Casimir bounds for Fe₄ as a sulfide-bridged chain

Sites 1, 4 are Fe³⁺ (s = 5/2); sites 2, 3 are Fe²⁺ (s = 2). H = Σ J Sᵢ·Sⱼ over 3 bonds (model values, cm⁻¹):
J = 150 on 1–2, 3–4
J = 50 on 2–3
Bound E₀, the lowest of its 900 energies, by splitting H into solvable pieces.

Bounds are rounded outwards (lower ones down, upper ones up). Gaps, the slack and its shares come from the printed numbers.

If H is a sum of pieces, E₀ is at least the sum of their lowest eigenvalues. S(A) sums the spins on the sites A, so S(A)² = Σ s(s+1) + 2Σ Sᵢ·Sⱼ. Two such spins of sizes a and b, coupled to c (written a ⊗ b → c), have S(A)·S(B) = [c(c+1) − a(a+1) − b(b+1)]/2. Images are under (1 4)(2 3).

Minimizing each bond, E₀ ≥ −2×150×2×(5/2 + 1) − 50×2×(2 + 1) = −2400. That would need S₂·S(1,3) = −7 − 6 = −13, below its minimum −11.

A star is a site with some of its neighbours. A linear program shares the couplings among stars:
  25 S₂·S(1,3) ≥ −25×2×(9/2 + 1) = −275; likewise S₃·S(2,4)
  125 S₁·S₂ ≥ −125×2×(5/2 + 1) = −875; likewise S₃·S₄
Pairs in several pieces get their full J: 125 + 25 = 150 on 1–2; 2×25 = 50 on 2–3 (and pairs equivalent by symmetry). So E₀ ≥ −2×275 − 2×875 = −2300.

Any state's mean energy bounds E₀ from above. A collinear state with 2, 4 down satisfies every bond and gives −2×750 − 200 = −1700. In a coupled state Sᵢ acts as gᵢS(A) (projection theorem), with g = 1 at first. Joining A to B adds the energy K times the product S(A)·S(B), where K = Σ J gᵢgⱼ over the bonds between them:
  S₁ with S₂, 5/2 ⊗ 2 → 1/2: product (0.75 − 8.75 − 6)/2 = −7, K = 150, energy −1050; g scales by (8.75 − 7)/0.75 = 7/3 and −4/3.
  S(1,2) with S₄, 1/2 ⊗ 5/2 → 2: product (6 − 0.75 − 8.75)/2 = −1.75, K = 0, energy 0; g scales by (0.75 − 1.75)/6 = −1/6 and 7/6.
  S(1,2,4) with S₃, 2 ⊗ 2 → 0: product (0 − 6 − 6)/2 = −6, K = 50×(2/9) + 150×(7/6) = 1675/9, energy −3350/3.
So E₀ ≤ −1050 − 3350/3 = −6500/3, with S = 0.

method | certified E₀ | relative gap to −2216.5
3 bonds | ≥ −2400.0 | 8.3%
+ 2 stars | ≥ −2300.0 | 3.8%
+ mixtures of S(A)², S(B)², S(A)·S(B) (<0.1 s) | ≥ −2300.0 | 3.8%
SDP, ⟨O†O⟩ ≥ 0 for O linear in the spins (4 moments, <0.1 s) | ≥ −2473.8 | 12%
SDP, O quadratic (17 moments, <0.1 s) | ≥ −2219.2 | 0.12%
collinear | ≤ −1700.0 | 23%
coupled | ≤ −2166.6 | 2.3%
diagonalization (blocks ≤ 20, <0.1 s) | −2216.6 to −2216.5 | 0

Uncertified ⟨Sᵢ·Sⱼ⟩, averaged over images, in the ground state (coupled state in brackets): −6.87 (−7.00) on 1–2, −3.11 (−1.33) on 2–3. The last split's slack, −2216.5 + 2300 = 83.5, divides among its pieces by how far their means in that state (from unrounded correlations) exceed their minima:
piece | mean | minimum | share with images
25 S₂·S(1,3) | −249.5 | −275 | 61%
125 S₁·S₂ | −858.8 | −875 | 39%

Diagonalization finds S = 0 for the ground state. It puts other total spins, led by 1, above −2169.4, so at least 47.1 cm⁻¹ higher.